NO¹⁴⁺ at a bond length of 0.6, 3pπ state: a lower bound for an excited state, by cutting at its nodes

An electron moves around two fixed nuclei on the z axis: A, of charge 8, at z = −0.3, and B, of charge 7, at z = 0.3. Its distances are a from A and b from B. In atomic units, without the constant Coulomb energy between A and B,
  H = −∇²/2 + V, with V = −8/a − 7/b.
Use the prolate spheroidal coordinates λ = 5(a + b)/3 and μ = 5(a − b)/3, and let p = λ² − μ², so that λ ≥ 1, −1 ≤ μ ≤ 1 and V = 10μ/(3p) − 50λ/p. The eigenfunctions with angular momentum 1 about the axis can be taken to be (x + iy) times a function of λ times a function of μ. E is the energy of the one with one node in λ and no nodes in μ, named here by its united-atom limit. Numerically, E ≈ −9.58937 (computed). The task is to prove E ≥ −9.595 without a basis set.

With the factor x + iy taken out, 0.18p(H + 9.595) acts as the sum of
  L = −(λ² − 1)∂²/∂λ² − 4λ∂/∂λ + 1.7271λ² − 9λ and
  M = −(1 − μ²)∂²/∂μ² + 4μ∂/∂μ + 0.6μ − 1.7271μ².
Let F be L's eigenvalue with one node, and G be M's with no nodes. If −9.595 is replaced by a higher energy, F + G falls, because p > 0, and it vanishes at E. So the claim is that F + G ≥ 0. Numerically F ≈ 0.38862 and G ≈ −0.38127, so the two lower bounds can afford to lose 0.00735 between them.

To bound an eigenvalue with n nodes, cut the range at any n points. Vanishing there is n conditions, so by the min–max principle the eigenvalue is at least the lowest of the pieces' own lowest eigenvalues, for functions that vanish at the cuts. Nothing is lost if the cuts are at the true nodes. By Barta's inequality, a piece's lowest eigenvalue is at least the infimum of w = Lφ/φ, or Mφ/φ, for any smooth φ that is positive inside it. Take φ to be exp(−S) times a factor that vanishes at the cuts, with separate coefficients in S on each piece. Each round works on one variable, and first tries moving its cuts, if any are free to move. If there are none, or that wins back too little of the loss, it adds a term instead. The terms to try are drawn at random from a short list, with some constants sized from the computed mean of λ on its outermost piece. They are judged by the total over the pieces, since moving the cuts can share out a gain. Optimized values are only computed. The losses come from the printed numbers, as does the final percentage, which is rounded up.

A hydrogen-like 3p orbital with this energy has its radial node at r ≈ 0.457. At that distance from the axis in the midplane, λ = √(1 + 100r²/9), so first cut at λ = 1.8. With only λ in S, some piece has no bound (computed), so include ln(λ) too.
On 1 ≤ λ ≤ 1.8, with φ = (1.8 − λ) exp(−αλ − β ln(λ)),
  w = −β(λ² − 1)/λ² + 4β + (4α − 9)λ + 1.7271λ² − 2β(λ² − 1)/(λ(1.8 − λ)) − 2α(λ² − 1)/(1.8 − λ) + 4λ/(1.8 − λ) − (β/λ + α)²(λ² − 1).
The best choice is α ≈ 1.63 and β ≈ −0.118, for which inf w ≈ 3.8.
On λ ≥ 1.8, with φ = (λ − 1.8) exp(−αλ − β ln(λ)),
  w = −β(λ² − 1)/λ² + 4β + (4α − 9)λ + 1.7271λ² + 2β(λ² − 1)/(λ(λ − 1.8)) + 2α(λ² − 1)/(λ − 1.8) − 4λ/(λ − 1.8) − (β/λ + α)²(λ² − 1).
The best choice is α ≈ 0.959 and β ≈ 1.17, for which inf w ≈ −3.3.

μ needs no cut.
On −1 ≤ μ ≤ 1, with φ = exp(−αμ),
  w = −α²(1 − μ²) + (0.6 − 4α)μ − 1.7271μ².
The best choice is α ≈ 0.150, for which inf w ≈ −1.73.

Round 1. The bounds lose 3.7 on F and 1.3 on G, so work on F. The lowest piece is λ ≥ 1.8. A piece's level rises as it shrinks, so adjust the cut numerically, towards equal bounds. Rounded, the new cut is at λ = 2.176, and inf w on the pieces is 0.3687 and 0.3674.

Round 2. The bounds lose 0.021 on F and 1.3 on G, so work on G. The best S is about 0.15μ, for which w is −1.4, −0.4, 0.0, −0.3 and −1.1 at μ = −0.9, −0.5, 0, 0.4 and 0.8. Try another term in S:
  term | inf w
  ln(2 − μ) | −0.530
  μ⁴ | −0.770
  μ³ | −1.727
Keep ln(2 − μ), so that S = αμ + β ln(2 − μ).

Round 3. The bounds lose 0.021 on F and 0.15 on G, so work on G. The best S is about 1.016μ + 1.7 ln(2 − μ), for which w is −0.47, −0.35, −0.45, −0.52 and 0.17 at μ = −0.9, −0.5, 0, 0.4 and 0.8. Try another term in S:
  term | inf w
  μ³ | −0.419
  μ⁶ | −0.490
  μ⁴ | −0.486
  ln(1 + μ²) | −0.487
  1/(2 − μ) | −0.428
Keep μ³, so that S = αμ + β ln(2 − μ) + γμ³.

Round 4. The bounds lose 0.021 on F and 0.038 on G, so work on G. The best S is about 0.8695μ + 1.42 ln(2 − μ) + 0.046μ³, for which w is −0.294, −0.418, −0.380, −0.416 and −0.198 at μ = −0.9, −0.5, 0, 0.4 and 0.8. Try another term in S:
  term | inf w
  μ² | −0.38320
  ln(1 + μ²) | −0.38927
  ln(2 + μ) | −0.41652
  1/(2 + μ) | −0.41118
Keep μ², so that S = αμ + β ln(2 − μ) + γμ³ + δμ².

Round 5. The bounds lose 0.021 on F and 0.0019 on G, so work on F. An attempt to move the cut gains little. The piece whose bound is furthest below its own computed level is λ ≥ 2.176, where the best S is about 1.2916λ − 0.275 ln(λ), for which w is 0.453, 0.405, 0.377, 1.163 and 7.043 at λ = 2.3, 3, 4.5, 8 and 15.1. Try another term in S:
  term | inf w on each piece
  ln(5 + λ) | 0.3795, 0.3841
  1/(5 + λ) | 0.3801, 0.3974
  1/λ | 0.3809, 0.3973
Keep 1/λ, which has the highest total, so that S = αλ + β ln(λ) + γ/λ.

Round 6. The bounds lose 0.0077 on F and 0.0019 on G, so work on F. The lowest piece is 1 ≤ λ ≤ 2.176. A piece's level rises as it shrinks, so adjust the cut numerically, towards equal bounds. Rounded, the new cut is at λ = 2.1749, and inf w on the pieces is 0.38806 and 0.38796.

The bounds are now about 0.38796 and −0.38320, whose sum is safely positive. So it is enough to prove F ≥ 0.386 and G ≥ −0.386. On each piece, try subsets of the terms, and keep the fewest that leave room for rounding. Round their coefficients one at a time, optimizing the rest again. With these rounded coefficients, each piece's inequality is one for a polynomial on an interval, and is proved by Bernstein subdivision:
  1 ≤ λ ≤ 2.1749: φ = (2.1749 − λ) exp(−S) with S = 1.292λ − 0.317 ln(λ) − 0.09/λ gives w ≥ 0.386
  λ ≥ 2.1749: φ = (λ − 2.1749) exp(−S) with S = 1.3119λ − 0.398 ln(λ) − 0.18/λ gives w ≥ 0.386
  −1 ≤ μ ≤ 1: φ = exp(−S) with S = 0.078μ − 0.18 ln(2 − μ) − 0.016μ³ − 0.2μ² gives w ≥ −0.386
Hence F + G ≥ 0, and E ≥ −9.595, which is within 0.059% of the computed E.